A particle in an octomino

A · B · C
D E F G H

A to H are unit squares. Bound the lowest eigenvalue λ of the continuum −∇² in the lettered region, with ψ = 0 on its walls. Where is the coarse lower bound's slack?

Bounds are rounded outwards (lower ones down, upper ones up). Gaps come from the printed bounds.

Enlarging the region lowers λ, so the enclosing 5×2 box gives λ ≥ π²(1/25 + 1/4) ≥ 2.862. Rounding it into a disc of the same area 8 also lowers it (Faber–Krahn), so λ ≥ 2.4048²π/8 ≥ 2.271. Along a wall-to-wall chord of length ℓ, the kinetic energy is at least π²/ℓ² per unit probability. Summed over the axis-parallel chords through a point, 1/ℓ² is 1/25 + 1/4 = 29/100 in D, F and H; 1/25 + 1 = 26/25 in E and G; 1/4 + 1 = 5/4 in A, B and C. So λ ≥ 29π²/100 ≥ 2.862.

The inscribed 5×1 rectangle DEFGH gives λ ≤ 26π²/25 ≤ 10.27. A better trial state mixes the normalized ground states of four rectangles, each extended by zero: u₁ on DEFGH (5×1, level 10.27), u₂ on AD (1×2, level 12.34), u₃ on BF (1×2, level 12.34) and u₄ on CH (1×2, level 12.34). Where they overlap, (∫uᵢuⱼ, ∫∇uᵢ·∇uⱼ) is (0.104, 0.300) for u₁u₂ and u₁u₄; (0.338, 0.970) for u₁u₃. These are rounded to the safe side, and ψ = 5u₁ + u₂ + 3u₃ + u₄ has ∫ψ² ≥ 48.22 and ∫|∇ψ|² ≤ 427.59, so λ ≤ 8.868.

Hersch's method gives each shared edge its own number p, and adds p∫ψ² over that edge to the energy on one side and −p∫ψ² on the other, which changes nothing in total. Each square then separates into intervals with these Robin coefficients at their ends (∞ at walls), and λ is at least the lowest square's level. The table gives each interval's two coefficients and its ground state, with rounded constants and coordinates measured within the square, and adds up the exact levels, each rounded down.

square | x ends: ground state | y ends: ground state | level ≥
A | (∞, ∞): sin(πx) | (−1.7, ∞): sinh(1.55(1−y)) | 9.86 − 2.42 = 7.44
B | (∞, ∞): sin(πx) | (−1.7, ∞): sinh(1.55(1−y)) | 9.86 − 2.42 = 7.44
C | (∞, ∞): sin(πx) | (−1.7, ∞): sinh(1.55(1−y)) | 9.86 − 2.42 = 7.44
D | (∞, 0): sin(πx/2) | (∞, 1.7): sin(2.22y) | 2.46 + 4.94 = 7.40
E | (0, −1.5): cosh(1.62x) | (∞, ∞): sin(πy) | −2.64 + 9.86 = 7.22
F | (1.5, 1.5): cos(1.54x − 0.77) | (∞, 1.7): sin(2.22y) | 2.37 + 4.94 = 7.31
G | (−1.5, 0): cosh(1.62(1−x)) | (∞, ∞): sin(πy) | −2.64 + 9.86 = 7.22
H | (0, ∞): cos(πx/2) | (∞, 1.7): sin(2.22y) | 2.46 + 4.94 = 7.40

Hence λ ≥ 7.22, set by E and G. Subdividing tightens this. Each row below uses the optimal p on its grid for the lower bound, and Rayleigh–Ritz with piecewise biquadratic functions for the upper one. Graded parts grow as 1:3:5:… from both ends.

parts per side | numbers p | functions | lower | upper | gap/upper | time
1 | 7 | 15 | 7.32 | 8.23 | 11% | 8 ms
2 equal | 46 | 93 | 7.44 | 8.09 | 8.0% | 20 ms
4 equal | 220 | 441 | 7.69 | 8.02 | 4.1% | 30 ms
8 equal | 952 | 1905 | 7.84 | 7.99 | 1.9% | 80 ms
8 graded | 952 | 1905 | 7.910 | 7.976 | 0.83% | 90 ms
16 graded | 3952 | 7905 | 7.954 | 7.974 | 0.25% | 0.5 s

The certificate's 7.22 closes 85% of the gap between the chords' 2.862 and the upper bound 7.974.

With undivided squares, the best p makes all 8 levels equal, and their Lagrange multipliers act as probabilities. On the best trial state the 8 inequalities have a total slack of 7.974 − 7.32 ≈ 0.65. The shares, uncertified, are:

square | multiplier | trial probability | slack
F | 55.0% | 58.1% | 69.4%
E, G (each) | 12.4% | 12.2% | 6.7%
B | 14.2% | 12.1% | 7.4%
D, H (each) | 2.4% | 2.3% | 4.3%
A, C (each) | 0.6% | 0.4% | 0.6%